Two qubits with XX coupling, and two modes with rotating-wave and anisotropic coupling

With Pauli matrices X, Y, Z and untruncated oscillators a and b, in units of a's quantum,
H = 0.5(Z₁ + Z₂) + 0.5X₁X₂ + a†a + b†b + [(0.3X₁ − 0.3iY₁)a† + h.c.] + [(0.5X₁ + 0.25iY₁ + 0.25X₂ + 0.125iY₂)b† + h.c.].
Bound the ground energy E from below, by sums of squares and by constraints on the ground state's moments.

Bounds are rounded outwards (lower ones down, upper ones up). Gaps and percentages come from the printed numbers, unless stated otherwise.

H is real and commutes with Z₁Z₂(−1)^(a†a + b†b). A Ritz state with up to 8 quanta gives E ≤ −1.38383888, which is S ≈ 0.266 below the uncoupled level at −1.118. Dropping the squares A†A with A = 0.3X₁ − 0.3iY₁ + a and A†A with A = 0.5X₁ + 0.25iY₁ + 0.25X₂ + 0.125iY₂ + b leaves −0.570625 + 0.57Z₁ + 0.5625Z₂ + 0.25X₁X₂ − 0.0625Y₁Y₂, so E ≥ −1.7455, a gap of 1.4 S.

Any other squares A†A may be dropped too, if what remains acts on the qubits alone. Letting A combine a, a†, b, b† and qubit operators of the same symmetry gives −1.4066, closing 94% of that gap. Further terms in A, the best pair first, with the runners-up in brackets:
Z₁b and Z₁b†: −1.3868, 99% closed (in their place, the pair with Z₁Z₂b would reach about −1.3916 and that with Z₁a −1.3973).

Pruned and rounded, such a certificate is H = R + Σ Qᵢⱼvᵢ†vⱼ, with Q positive semidefinite and given by its lower triangle:
v = (X₁, iY₁, X₂, iY₂, Z₁X₂, iZ₁Y₂, a, a†, Z₁b, Z₁b†),
Q = [0.231; −0.245, 0.476; −0.001, −0.001, 0.033; 0.072, −0.133, −0.028, 0.073; −0.123, 0.251, −0.042, −0.048, 0.213; 0.133, −0.238, 0.048, 0.047, −0.222, 0.246; 0.291, −0.267, 0.006, −0.001, −0.023, −0.017, 0.987; 0.009, 0.033, −0.006, −0.001, 0.023, −0.017, 0, 0.013; 0.102, 0.286, 0.013, −0.061, 0.105, −0.032, −0.005, 0.088, 0.869; −0.148, 0.214, −0.013, −0.061, 0.145, −0.157, −0.088, 0.005, 0, 0.131].
Expanding reproduces H's terms with oscillators, for example:
X₁a: 0.291 + 0.009 = 0.3
iY₁a: 0.267 + 0.033 = 0.3
X₁b: 0.286 + 0.214 = 0.5
iY₁b: −0.102 − 0.148 = −0.25
X₂b: 0.105 + 0.145 = 0.25
iY₂b: 0.032 − 0.157 = −0.125
a†a: 0.987 + 0.013 = 1
b†b: 0.869 + 0.131 = 1
X₂a: 0.006 − 0.006 = 0
iY₂a: 0.001 − 0.001 = 0
What remains is R = −1.416, so E ≥ −1.416. This short version closes 91% of the first gap.

Allowing every A that is linear in the oscillators is the same as minimizing ⟨H⟩ over moments of degree 2 with all ⟨A†A⟩ ≥ 0, and gives −1.38395. An eigenstate also has ⟨[H, O]⟩ = 0, which that optimum violates. Of the most violated cases, these four gain most, with shares from unrounded bounds:
[H, X₁Z₂a] = −0.3Z₂ − 0.3Z₁Z₂ − iY₂a − X₁Z₂a + iY₁Z₂a + 0.6(Z₁Z₂a² − Z₁Z₂a†a) + 0.25(X₁X₂ab − X₁X₂b†a) − 0.5i(X₁Y₂ab + X₁Y₂b†a) − 0.5(Z₁Z₂ab − Z₁Z₂b†a) has the mean −9.2e-4. Imposed alone, it closes under 1% of what is left.
[H, X₁a] = −0.3 − 0.3Z₁ − X₁a + iY₁a + 0.6(Z₁a² − Z₁a†a) − 0.5(Z₁ab − Z₁b†a) has the mean 5.8e-4. Imposed alone, it closes under 1% of what is left.
[H, iY₁a] = −0.3 − 0.3Z₁ + X₁a − iY₁a − Z₁X₂a − 0.6(Z₁a² + Z₁a†a) − Z₁ab − Z₁b†a has the mean 6.2e-4. Imposed alone, it closes under 1% of what is left.
[H, X₂a] = −0.3X₁X₂ + 0.3iY₁X₂ − X₂a + iY₂a − 0.25(Z₂ab − Z₂b†a) has the mean −5.0e-4. Imposed alone, it closes under 1% of what is left.
A ground state has ⟨O†[H, O]⟩ ≥ 0 as well, since O cannot lower its energy. The cases that limit the fourth moments are
O = a²: ⟨0.6X₁a†²a − 0.6iY₁a†²a + 2a†²a²⟩ ≤ 0.
O = ab: ⟨0.5X₁a†b†a + 0.25iY₁a†b†a + 0.25X₂a†b†a + 0.125iY₂a†b†a + 0.3X₁a†b†b − 0.3iY₁a†b†b + 2a†b†ab⟩ ≤ 0.
O = b²: ⟨X₁b†²b + 0.5iY₁b†²b + 0.5X₂b†²b + 0.25iY₂b†²b + 2b†²b²⟩ ≤ 0.

In the table O runs over the products whose commutator fits the degree, and ⟨Oᵢ†[H, Oⱼ]⟩ is a positive matrix.
constraints | moments | lower bound | gap/S | time
degree 2: squares | 65 | −1.38395 | 4.2e-4 | 20 ms
and [H, O] | 65 | −1.383894 | 2.1e-4 | 30 ms
and O†[H, O] | 65 | −1.383894 | 2.1e-4 | 50 ms
degree 4: squares alone | 291 | −1.38395 | 4.2e-4 | 0.3 s
and O†[H, O] for O = a², ab, b² | 291 | −1.3838399 | 3.8e-6 | 0.2 s
and [H, O] | 291 | −1.38383930 | 1.6e-6 | 0.3 s
and O†[H, O] | 291 | −1.38383889* | 3.8e-8 | 0.9 s
*Proved, but the solver was too inaccurate to tell whether these constraints give more.
Squares of degree 4 alone gain nothing, as their quartic terms cannot cancel. The solver's residuals are bounded with the ground state's ‖aᵏψ‖ ≤ 0.6ᵏ and ‖bᵏψ‖ ≤ 1.125ᵏ, which follow from taking those powers for O. Maximizing ⟨H⟩ under the last row's constraints gives E ≤ −1.3838388 with no trial state.

With ⟨H⟩ held below the Ritz bound, the sixth row encloses these moments of the equal mixture of ground states:
moment | first row's optimum (uncertified) | proved
⟨Z₁⟩ | −0.739 | [−0.7392, −0.7391]
⟨Z₂⟩ | −0.905 | [−0.9055, −0.9054]
⟨X₁X₂⟩ | −0.272 | [−0.2725, −0.2724]
⟨X₁a⟩ | −0.059 | [−0.0581, −0.0580]
⟨iY₁a⟩ | −0.020 | [−0.0200, −0.0199]
⟨X₁b⟩ | −0.305 | [−0.3045, −0.3044]
⟨iY₁b⟩ | 0.284 | [0.2839, 0.2840]
⟨X₂b⟩ | −0.062 | [−0.0620, −0.0619]
⟨iY₂b⟩ | 0.164 | [0.1634, 0.1635]